Ground-state bootstrap of a double well coupled to two harmonic modes

On the whole of ℝ³, with ħ = 1, H = 0.5p_x² + 0.125p_y² + 0.5p_z² + V and
  V = (x² − 1)² + (y − x)² + 0.25(z − x)².
Bound the ground energy E₀ on both sides.

Bounds, including derived ones, are rounded outwards (lower ones down, upper ones up). Widths, growth factors and percentages come from the printed numbers, and keep two significant digits.

Expanded, V = x⁴ − 0.75x² − 2xy − 0.5xz + y² + 0.25z² + 1. The ground state is invariant under (x, y, z) → (−x, −y, −z). The partial derivatives of V are
  V_x = 4x³ − 1.5x − 2y − 0.5z
  V_y = −2x + 2y
  V_z = −0.5x + 0.5z
Stationarity, ⟨[H, O]⟩ = 0, gives
  O = xp_x: ⟨p_x²⟩ = 4⟨x⁴⟩ − 1.5⟨x²⟩ − 2⟨xy⟩ − 0.5⟨xz⟩
  O = yp_y: ⟨p_y²⟩ = −8⟨xy⟩ + 8⟨y²⟩
  O = zp_z: ⟨p_z²⟩ = −0.5⟨xz⟩ + 0.5⟨z²⟩
  O = 0.25xp_y − yp_x: −4⟨x³y⟩ − 0.5⟨x²⟩ + 2⟨xy⟩ + 2⟨y²⟩ + 0.5⟨yz⟩ = 0
  O = xp_z − zp_x: −4⟨x³z⟩ − 0.5⟨x²⟩ + 2⟨xz⟩ + 2⟨yz⟩ + 0.5⟨z²⟩ = 0
So E₀ = ⟨ε⟩, with ε = 3x⁴ − 1.5x² − 4xy − xz + 2y² + 0.5z² + 1.

Every state has ⟨O†O⟩ ≥ 0, and the ground state also has ⟨O†[H, O]⟩ ≥ 0, as O cannot lower its energy. For O = ∂_x + W, with a polynomial W, these are ⟨P⟩ ≥ 0 and ⟨N⟩ ≥ 0, where
  P = xV_x + W² − W_x, N = ½V_xx − 2WV_x + 0.5W_x² + 0.125W_y² + 0.5W_z², and likewise in the other variables, with their own ⟨p²⟩ from above as the first term of P.

From below:
  O = ∂_x + 1.4x − y − 0.3z: P₁ = 4x⁴ + 0.46x² − 4.8xy − 1.34xz + y² + 0.6yz + 0.09z² − 1.4
  O = ∂_y − x + 1.7y − 0.3z: P₂ = x² − 11.4xy + 0.6xz + 10.89y² − 1.02yz + 0.09z² − 1.7
  O = ∂_z − 0.3x − 0.3y + 0.6z: P₃ = 0.09x² + 0.18xy − 0.86xz + 0.09y² − 0.36yz + 0.86z² − 0.6
  ε − 0.5P₁ − 0.125P₂ − 0.5P₃ = x⁴ − 1.9x² − 0.265xy + 0.025xz + 0.09375y² + 0.0075yz + 0.01375z² + 2.2125
This equals 1.07 + Σ vᵀGv, where the positive pivots of G's Gaussian elimination show that it is a sum of squares:
  v = (x², 1), G = [1, −1.057; −1.057, 1.1425], pivots ≈ 1.0, 0.025
  v = (z, y, x), G = [0.01375, 0.00375, 0.0125; 0.00375, 0.09375, −0.1325; 0.0125, −0.1325, 0.214], pivots ≈ 0.014, 0.093, 0.0034
Hence E₀ ≥ 1.07.

Give weight 1 to x and weight 2 to y, z and each momentum. Both conditions, for all O up to a total weight, and stationarity, for products of two such O, form a semidefinite program in the moments. Its least and greatest ⟨H⟩ bound E₀, and its duals are checked exactly. The width between the bounds is relative to the zero-point energy, E₀ − min V ≈ 1.91.

constraints | free moments | lower | upper | width | seconds
⟨V⟩ with position moments only | 7 | 0 | none | — | 0.009
weight 2, without ⟨O†[H, O]⟩ ≥ 0 | 6 | 1.24 | none | — | 0.01
weight 2 (8 operators) | 6 | 1.24 | 2.05 | 0.42 | 0.03
weight 3 (14 operators) | 15 | 1.859 | 2.05 | 0.10 | 0.05
weight 4 (35 operators) | 31 | 1.9101 | 1.928 | 0.0094 | 0.2
weight 5 (56 operators) | 69 | 1.91162 | 1.9129 | 6.7×10⁻⁴ | 1
weight 6 (112 operators) | 107 | 1.91173407 | 1.91173463 | 2.9×10⁻⁷ | 10

Trial states give E₀ ≤ 2.10 (Hartree product) and E₀ ≤ 1.91173420 (24 oscillator states a variable). The bootstrap's upper bound passes the first at weight 2.

With constraints left out at weight 5, each bound's distance from the opposite end of the best interval, [1.91173407, 1.91173420], grows by the factor in brackets:

restriction | lower | upper
momenta appear in no product | 1.879 (×290) | 2.04 (×110)
no O above weight 2 mixes three variables | 1.91160 (×1.2) | 1.9131 (×1.2)
⟨O†O⟩ only without momenta | 1.91121 (×4.6) | 1.9185 (×5.8)
⟨O†O⟩ only to weight 4 | 1.91134 (×3.5) | 1.9143 (×2.2)
no O of weight 5 acts on x | 1.9101 (×14) | 1.928 (×14)

The same constraints bound other means. The further columns are uncertified.

mean of | certified at weight 5 | a loose optimum at weight 2, without ⟨O†[H, O]⟩ ≥ 0 | Hartree product state
x² | [0.5305, 0.5323] | 1.016 | 0.58
y² | [0.4243, 0.4275] | 0.86 | 0.50
z² | [0.9546, 0.9578] | 1.39 | 1.03
xy | [0.2971, 0.2999] | 0.75 | 0.33
yz | [0.2475, 0.2507] | 0.68 | 0.33
xz | [0.2971, 0.2999] | 0.75 | 0.33
x⁴ | [0.6224, 0.6256] | 1.033 | 0.69
p_x² | [0.9511, 0.9542] | 0.74 | 1.07

The loose optimum has ⟨x⁴⟩/⟨x²⟩² = 1.00, as if |x| took a single value, while the true ratio is in [2.196, 2.223]. The variance of y is at least 0.424, so the dipole sum rule makes its polarizability at least 16 × 0.424² ≥ 2.876. A Gaussian with variances 0.22, 0.18 and 0.71, centred at (0.59, 0.59, 0.59), gives E₀ ≤ 2.141, above the best upper bound by 12% of the zero-point energy.